Sum-rule bounds on the π polarizability of pyridine-2-thione

Pyridine-2-thione, C₅H₅NS, is the planar ring NH–C(S)–CH–CH–CH–CH, numbered 1 to 6 in that order, with S7 on C2. The ring atoms lie on a circle in the yz plane, with z pointing from its centre to N1 and numbers increasing from +z towards +y, and outside bonds are radial. It has N1–C2 = 1.38, C2–C3 = 1.44, C3–C4 = 1.37, C4–C5 = 1.43, C5–C6 = 1.37, C6–N1 = 1.36, C2–S7 = 1.68, N–H = 1.01 and C–H = 1.09 Å. Ĥ is the Coulomb Hamiltonian of 8 π electrons (50 more are frozen) in 7 orbitals: π₁² π₂² π₃² π₄² of Hartree–Fock (RHF) in cc-pVDZ, and the 3 virtual π combinations closest to the STO-3G space. Its rounded integrals define a finite-basis problem, not the continuum one. Energies are in Eh, with totals counted from E(RHF) = −644.241 Eh. The Fock levels are π₁ −0.603 (49% on N1), π₂ −0.434 (36% on C4), π₃ −0.408 (24% on C2), π₄ −0.279 (57% on S7), π₅ 0.156 (32% on C4), π₆ 0.214 and π₇ 0.401 (24% on C4). Percentages are uncertified weights of orbitals on atoms and, below, of vectors in excitations i → a of the RHF determinant (only the largest are listed).

ψ is the lowest of 490 ¹A′ states (in Cs). An excited state n, at ω above it, has strength s = |⟨n|Y|ψ⟩|², where Y sums the electrons' coordinates. Bound α_yy = 2Σs/ω, and likewise α_zz, in atomic units, from the sums m_k = Σsωᵏ, which are expectation values in ψ, and a sharp floor under ω. Bounds are rounded outwards. Widths are taken from the printed bounds; other table entries, intermediate steps and diagnostics use unrounded values.

Y takes ψ into 489 excited ¹A′ states, as 49% π₄ → π₅, 14% π₂ → π₆ and 14% π₄ → π₆. The lowest (75% π₄ → π₅) has ω ≥ Δ = 0.214. Both ψ and Δ come from an untimed diagonalization, and are then verified. The sums are m₀ = 7.19433, m₁ = 2.29378, m₂ = 0.837102 and m₃ = 0.356973. Putting every ω at Δ gives Unsöld's α_yy ≤ 2m₀/Δ = 14.389/0.214 ≈ 67.3. The mean is a₁ = m₁/m₀ = 0.31883, so by convexity α_yy ≥ 14.389/0.31883 ≈ 45.1. With the variance b₁² = m₂/m₀ − a₁² ≈ 0.01470, the worst case is a 2×2 matrix with elements a₁, b₁ and a* that has one level at Δ. That needs a* = 0.214 + 0.01470/(0.31883 − 0.214) ≈ 0.3542, so α_yy ≤ 14.389/(0.31883 − 0.01470/0.3542) ≈ 51.9. From m₃ the true element is a₂ ≈ 0.5328, and 14.389/(0.31883 − 0.01470/0.5328) ≈ 49.4 is a lower bound again. In general the sums through m_2k fix k Lanczos steps, and α_yy = 2m₀/(a₁ − b₁²/(a₂ − b₂²/…)). As the derivatives of 1/ω alternate in sign, this is too low when cut off after a_k (Gauss), and too high when closed by the a* that puts a pole at Δ (Radau):
k | a_k | b_k | a* | α_yy ≥ | ≤ | width/middle
1 | 0.3188 | 0.1213 | 0.3542 | 45.1 | 51.9 | 14%
2 | 0.5328 | 0.2892 | 0.6825 | 49.4 | 50.9 | 3.0%
3 | 0.9642 | 0.3403 | 0.6249 | 50.33 | 50.62 | 0.57%
4 | 1.123 | 0.4904 | 0.6965 | 50.471 | 50.548 | 0.15%
5 | 1.189 | 0.5802 | 0.8977 | 50.507 | 50.532 | 0.049%
6 | 1.371 | 0.6765 | 1.180 | 50.5204 | 50.5284 | 0.016%

The 6 steps take 0.9 ms. At k = 2, Gauss puts the rounded strengths 5.977 at 0.264 and 1.217 at 0.588, and Radau 3.540 at 0.214, 3.539 at 0.404 and 0.115 at 0.916. The uncertified spectrum's main lines are 2.77 at 0.215 (75% π₄ → π₅), 1.35 at 0.271 (71% π₄ → π₆) and 0.965 at 0.466 (18% π₁ → π₆). Radau's pole at Δ gives 65% of its bound, and the real level 51% of α_yy. The upper side has 22% of the unrounded slack. The oscillator strengths sum to 2m₁ = 4.59, against 8 active electrons.

Z takes ψ into 489 excited ¹A′ states, as 35% π₄ → π₆, 33% π₂ → π₅ and 12% π₃ → π₆. The lowest (75% π₄ → π₅) has ω ≥ Δ = 0.214. Here m₀ = 5.096, so α_zz ≤ 10.19/0.214 ≈ 47.7, and then:
k | a_k | b_k | a* | α_zz ≥ | ≤ | width/middle
1 | 0.3928 | 0.1040 | 0.2746 | 25.9 | 28.9 | 11%
2 | 0.5789 | 0.2967 | 0.5032 | 27.24 | 27.85 | 2.2%
3 | 0.8688 | 0.3738 | 0.5961 | 27.53 | 27.68 | 0.54%
4 | 1.083 | 0.4421 | 0.6157 | 27.600 | 27.637 | 0.13%

By each table's last row, the difference α_yy − α_zz lies in [22.8834, 22.9284], and its sign is settled at k = 1. At a frequency ν < 0.214, 2/ω becomes 1/(ω − ν) + 1/(ω + ν). At k = 6, the ν² coefficient of α_yy lies in [786.2, 789.1], and α_yy(ν) in:
ν | k = 1 | k = 2 | k = 6
0.064 | [47.0, 56.0] | [52.2, 54.6] | [54.003, 54.029]
0.13 | [54.1, 75.6] | [64.0, 72.3] | [69.97, 70.26]
0.19 | [69.9, 198.0] | [98.4, 179.0] | [146, 160]